Two-sided Dirac bounds for a quark with scalar confinement

In the continuum in three dimensions (ħ = c = 1, unit mass), the radial Dirac equations are G′ + κG/r = (1 + S + E − V)F and F′ − κF/r = (1 + S − E + V)G, with V = −0.6e^(−r)/r and S = 0.4r. The less singular solution is taken at r = 0. Bound the lowest level above −1 for κ = −1, κ = −2 and κ = 1. Errors are relative to E.

Bounds are rounded outwards (lower ones down, upper ones up). Errors come from the printed numbers.

Eliminating F shows that Q = ∫[(G′ + κG/r)²/(1 + S + E − V) + (1 + S − E + V)G²] dr vanishes on an eigenfunction. Its denominator is positive for E > −1, as V ≤ S. Completing the square with any guess y(r) for −F/G gives Q ≥ ∫(1 + y²)(L − E)G² dr, where L = V + ((1 + S)(1 − y²) + y′ − 2κy/r)/(1 + y²). So E ≥ inf L. Since Q falls as E rises, any G with Q < 0 at a trial energy puts a level below it (Talman's minimax). Averages are taken in G². From a simple start, and with coefficients from convex optimization, each step adds the term that does best and can be rounded and proved in interval arithmetic, with near ties going to the shorter formula. A few of the others, picked by rank, are compared with it, using unrounded and uncertified optima. The tables give L at a few radii, the lower bound's error, and the time to round and prove it. Errors are measured from the middle of a validated node count's interval.

Take κ = −1.
1. With y = 0.4, L = V + (0.84(1 + S) + 0.8/r)/1.16 ≥ 1.479, tightest at r ≈ 0.87.
2. Adding r/√(25 + r²) removes 93% of the error. That gain would be 95% as large with r/(25 + r²) and 36% with r/(0.5 + r). With y = 1/3 + 0.36r/√(25 + r²), y′ + 2y/r = 2/(3r) + 0.36(75 + 2r²)/(25 + r²)^(3/2) and L ≥ 1.539, tightest at r ≈ 1.2.
3. Adding r/(1 + r) removes 98% of the error. That gain would be 98% as large with e^(−2r) and 68% with r e^(−2r). With y = 0.33354 + 0.4095r/√(25 + r²) − 0.02226r/(1 + r), y′ + 2y/r = 0.66708/r + 0.4095(75 + 2r²)/(25 + r²)^(3/2) − 0.02226(3 + 2r)/(1 + r)² and L ≥ 1.543217, tightest at r ≈ 0.25, 0.82 and 1.8.
A node count gives 1.5432970 < E < 1.5432971.
step | L(0.2) | L(0.51) | L(1) | L(1.7) | L(3) | error | time
1 | 1.774 | 1.518 | 1.483 | 1.558 | 1.813 | 4.2% | 10 ms
2 | 1.5570 | 1.5460 | 1.5394 | 1.5419 | 1.5658 | 0.28% | 0.1 s
3 | 1.543241 | 1.543245 | 1.543227 | 1.543227 | 1.54658 | 0.0052% | 0.2 s
G = r e^(−1.4r) has ⟨V + S⟩ = −1737/63175 ≈ −0.027495 and ⟨1.4²/(2.5524 + S − V)⟩ ≈ 0.579863, whose sum is below 0.5524, so E ≤ 1.5524 (0.59%). The Schrödinger equation gives about 1.809, rest mass included, which these bounds exclude even without the node count.

Take κ = −2.
1. With y = 0.33, L = V + (0.8911(1 + S) + 1.32/r)/1.1089 ≥ 1.985, tightest at r ≈ 1.7.
2. Adding r/√(25 + r²) removes 99% of the error. That gain would be 99% as large with e^(−0.2r). With y = 0.162 + 0.4983r/√(25 + r²), y′ + 4y/r = 0.648/r + 0.4983(125 + 4r²)/(25 + r²)^(3/2) and L ≥ 2.06255, tightest at r ≈ 1.3 and 2.7.
3. Adding r/(5 + r) removes 63% of the error. That gain would be 95% as large with r/√(1 + r²). With y = 0.1536 + 0.39r/√(25 + r²) + 0.1684r/(5 + r), y′ + 4y/r = 0.6144/r + 0.39(125 + 4r²)/(25 + r²)^(3/2) + 0.1684(25 + 4r)/(5 + r)² and L ≥ 2.06317, tightest at r ≈ 1.2 and 2.4.
A node count gives 2.063537 < E < 2.063538.
step | L(0.6) | L(1.2) | L(1.8) | L(2.5) | L(4) | error | time
1 | 2.432 | 2.031 | 1.988 | 2.064 | 2.384 | 3.8% | 20 ms
2 | 2.0752 | 2.06264 | 2.06303 | 2.06273 | 2.07106 | 0.048% | 0.1 s
3 | 2.06511 | 2.06320 | 2.06332 | 2.06321 | 2.0745 | 0.018% | 0.2 s
G = r² e^(−1.3r) has ⟨V + S⟩ ≈ 0.66312 and ⟨1.3²/(3.092 + S − V)⟩ ≈ 0.42781, whose sum is below 1.092, so E ≤ 2.092 (1.4%). G = r² e^(−2.52√(r² + 9)) has ⟨V + S⟩ ≈ 0.636213 and ⟨(2.52r/√(9 + r²))²/(3.0655 + S − V)⟩ ≈ 0.429258, whose sum is below 1.0655, so E ≤ 2.0655 (0.095%).

Take κ = 1.
1. With y = −0.4, L = V + (0.84(1 + S) + 0.8/r)/1.16 ≥ 1.47, tightest at r ≈ 0.87.
2. Adding r/(0.5 + r) removes 98% of the error. That gain would be 94% as large with e^(−r). With y = −2.72 + 3.374r/(0.5 + r), y′ − 2y/r = 5.44/r − 6.748(1 + 4r)/(1 + 2r)² and L ≥ 2.0478, tightest at r ≈ 0.54 and 1.9.
3. Adding r e^(−0.5r) removes 74% of the error. That gain would be 96% as large with r/(4 + r²). With y = −2.743 + 3.523r/(0.5 + r) − 0.122r e^(−0.5r), y′ − 2y/r = 5.486/r − 7.046(1 + 4r)/(1 + 2r)² + 0.061(2 + r)e^(−0.5r) and L ≥ 2.0546, tightest at r ≈ 0.70, 1.9 and 3.7.
A node count gives 2.05700 < E < 2.05701.
step | L(0.3) | L(0.86) | L(1.6) | L(2.3) | L(3) | error | time
1 | 1.63 | 1.48 | 1.54 | 1.66 | 1.81 | 29% | 20 ms
2 | 2.0752 | 2.0544 | 2.0495 | 2.0536 | 2.0860 | 0.45% | 0.1 s
3 | 2.0869 | 2.0551 | 2.0550 | 2.0550 | 2.0552 | 0.12% | 0.3 s
G = r² e^(−1.5r) has ⟨V + S⟩ = 8053/15360 ≈ 0.52428 and ⟨(3/r − 1.5)²/(3.073 + S − V)⟩ ≈ 0.54807, whose sum is below 1.073, so E ≤ 2.073 (0.78%).

Without the node counts, the best bounds above put E(−2) − E(−1) between 0.510 and 0.523, and E(1) − E(−2) between −0.011 and 0.010, which leaves the sign of this spin–orbit splitting open.